Two qubits with Heisenberg exchange, and two modes with anisotropic and transverse coupling

With Pauli matrices X, Y, Z and untruncated oscillators a and b, in units of a's quantum,
H = Z₁ + Z₂ + 0.5(X₁X₂ + Y₁Y₂ + Z₁Z₂) + a†a + 0.5b†b + [(0.5(X₁ − X₂) + 0.25i(Y₁ − Y₂))a† + h.c.] + 0.4X₂(b + b†).
Bound the ground energy E from below, by sums of squares and by constraints on the ground state's moments.

Bounds are rounded outwards (lower ones down, upper ones up). Gaps and percentages come from the printed numbers, unless stated otherwise.

H is real and commutes with Z₁Z₂(−1)^(a†a + b†b). A Ritz state with up to 12 quanta gives E ≤ −2.53802985, which is S ≈ 1.04 below the uncoupled level at −1.500. Dropping the squares A†A with A = 0.5(X₁ − X₂) + 0.25i(Y₁ − Y₂) + a and 0.5A†A with A = 0.8X₂ + b leaves −0.945 + 1.25(Z₁ + Z₂) + X₁X₂ + 0.625Y₁Y₂ + 0.5Z₁Z₂, so E ≥ −3.0700, a gap of 0.51 S.

Any other squares A†A may be dropped too, if what remains acts on the qubits alone. Letting A combine a, a†, b, b† and qubit operators of the same symmetry gives −2.6205, closing 84% of that gap. Further terms in A, the best pair first, with the runners-up in brackets:
Z₂b and Z₂b†: −2.5887, 90% closed (in their place, the pair with Z₁Z₂b would reach about −2.5892 and that with Z₂a −2.5894).
Z₁a and Z₁a†: −2.5742, 93% closed (in their place, the pair with X₁X₂a would reach about −2.5749 and that with Z₂a −2.5787).
iX₁Y₂b and iX₁Y₂b†: −2.5620, 95% closed (in their place, the pair with X₁X₂b would reach about −2.5644 and that with Z₁b −2.5695).
iY₁X₂a and iY₁X₂a†: −2.5580, 96% closed (in their place, the pair with Y₁Y₂b would reach about −2.5586 and that with X₁X₂b −2.5596).
Y₁Y₂a and Y₁Y₂a†: −2.5491, 98% closed (in their place, the pair with Z₁Z₂a would reach about −2.5494 and that with iX₁Y₂a −2.5496).

Pruned and rounded, such a certificate is H = R + Σ Qᵢⱼvᵢ†vⱼ, with Q positive semidefinite and given by its lower triangle:
v = (X₁, iY₁, X₂, iY₂, iY₁Z₂, Z₁X₂, a, a†, Z₂b, Z₂b†),
Q = [0.35; −0.19, 0.47; −0.179, 0.325, 0.641; −0.062, −0.091, −0.292, 0.38; −0.136, 0.217, 0.277, −0.089, 0.146; −0.036, 0.365, 0.301, −0.178, 0.168, 0.348; 0.429, 0.037, −0.254, −0.126, −0.125, 0.192, 0.874; 0.071, −0.213, −0.246, 0.124, −0.125, −0.192, 0, 0.126; 0.047, −0.051, −0.114, 0.32, −0.039, −0.082, −0.049, 0.065, 0.455; −0.047, −0.051, −0.114, 0.08, −0.039, −0.082, −0.065, 0.049, 0, 0.045].
Expanding reproduces H's terms with oscillators, for example:
X₁a: 0.429 + 0.071 = 0.5
iY₁a: −0.037 − 0.213 = −0.25
X₂a: −0.254 − 0.246 = −0.5
iY₂a: 0.126 + 0.124 = 0.25
X₂b: 0.32 + 0.08 = 0.4
a†a: 0.874 + 0.126 = 1
b†b: 0.455 + 0.045 = 0.5
iY₁b: 0.039 − 0.039 = 0
iY₂b: 0.114 − 0.114 = 0
iY₁Z₂a: 0.125 − 0.125 = 0
What remains is R = −2.506 + 0.018(Z₁ − Z₂) + 0.128(X₁X₂ + Y₁Y₂ − Z₁Z₂), whose lowest eigenvalue gives E ≥ −2.637. This short version closes 81% of the first gap.

Allowing every A that is linear in the oscillators is the same as minimizing ⟨H⟩ over moments of degree 2 with all ⟨A†A⟩ ≥ 0, and gives −2.5425. An eigenstate also has ⟨[H, O]⟩ = 0, which that optimum violates. Of the most violated cases, these four gain most, with shares from unrounded bounds:
[H, Z₁X₂b] = −0.4Z₁ − i(Y₁b − Y₂b) − 0.5Z₁X₂b + 2iZ₁Y₂b + 0.5(X₁X₂ab − X₁X₂a†b + Z₁Z₂ab − Z₁Z₂a†b) − i(Y₁X₂ab + Y₁X₂a†b) has the mean −0.038. Imposed alone, it closes 5.1% of what is left.
[H, iY₁b] = −0.4iY₁X₂ + 2X₁b − 0.5iY₁b + X₁Z₂b − Z₁X₂b − Z₁ab − Z₁a†b has the mean −0.043. Imposed alone, it closes 3.1% of what is left.
[H, X₁Z₂b] = −0.4iX₁Y₂ + i(Y₁b − Y₂b) − 0.5X₁Z₂b + 2iY₁Z₂b − 0.5(X₁X₂ab − X₁X₂a†b + Z₁Z₂ab − Z₁Z₂a†b) + i(X₁Y₂ab + X₁Y₂a†b) − 0.8i(X₁Y₂b² + X₁Y₂b†b) has the mean 0.036. Imposed alone, it closes 2.1% of what is left.
[H, X₁b] = −0.4X₁X₂ − 0.5X₁b + 2iY₁b + i(Y₁Z₂b − Z₁Y₂b) − 0.5(Z₁ab − Z₁a†b) has the mean 0.013. Imposed alone, it closes 1.2% of what is left.
A ground state has ⟨O†[H, O]⟩ ≥ 0 as well, since O cannot lower its energy. The cases that limit the fourth moments are
O = a²: ⟨X₁a†²a − X₂a†²a + 0.5i(Y₁a†²a − Y₂a†²a) + 2a†²a²⟩ ≤ 0.
O = ab: ⟨0.4X₂a†b†a + 0.5(X₁a†b†b − X₂a†b†b) + 0.25i(Y₁a†b†b − Y₂a†b†b) + 1.5a†b†ab⟩ ≤ 0.
O = b²: ⟨0.8X₂b†²b + b†²b²⟩ ≤ 0.

In the table O runs over the products whose commutator fits the degree, and ⟨Oᵢ†[H, Oⱼ]⟩ is a positive matrix.
constraints | moments | lower bound | gap/S | time
degree 2: squares | 65 | −2.5425 | 0.0043 | 20 ms
and [H, O] | 65 | −2.5399 | 0.0018 | 30 ms
and O†[H, O] | 65 | −2.5399 | 0.0018 | 50 ms
degree 4: squares alone | 291 | −2.5425 | 0.0043 | 0.3 s
and O†[H, O] for O = a², ab, b² | 291 | −2.5400 | 0.0019 | 0.2 s
and [H, O] | 291 | −2.53841 | 3.7e-4 | 0.3 s
and O†[H, O] | 291 | −2.53802990 | 4.8e-8 | 1 s
Squares of degree 4 alone gain nothing, as their quartic terms cannot cancel. The solver's residuals are bounded with the ground state's ‖aᵏψ‖ ≤ 1.5ᵏ and ‖bᵏψ‖ ≤ 0.8ᵏ, which follow from taking those powers for O. Maximizing ⟨H⟩ under the last row's constraints gives E ≤ −2.537955 with no trial state.

With ⟨H⟩ held below the Ritz bound, the sixth row encloses these moments of the equal mixture of ground states:
moment | first row's optimum (uncertified) | proved
⟨Z₁⟩ | −0.545 | [−0.544, −0.541]
⟨Z₂⟩ | −0.431 | [−0.437, −0.433]
⟨X₁X₂⟩ | −0.614 | [−0.612, −0.608]
⟨Y₁Y₂⟩ | −0.252 | [−0.258, −0.255]
⟨Z₁Z₂⟩ | 0.114 | [0.113, 0.119]
⟨X₁a⟩ | −0.679 | [−0.674, −0.671]
⟨iY₁a⟩ | 0.217 | [0.215, 0.218]
⟨X₂a⟩ | 0.710 | [0.697, 0.701]
⟨iY₂a⟩ | −0.193 | [−0.195, −0.191]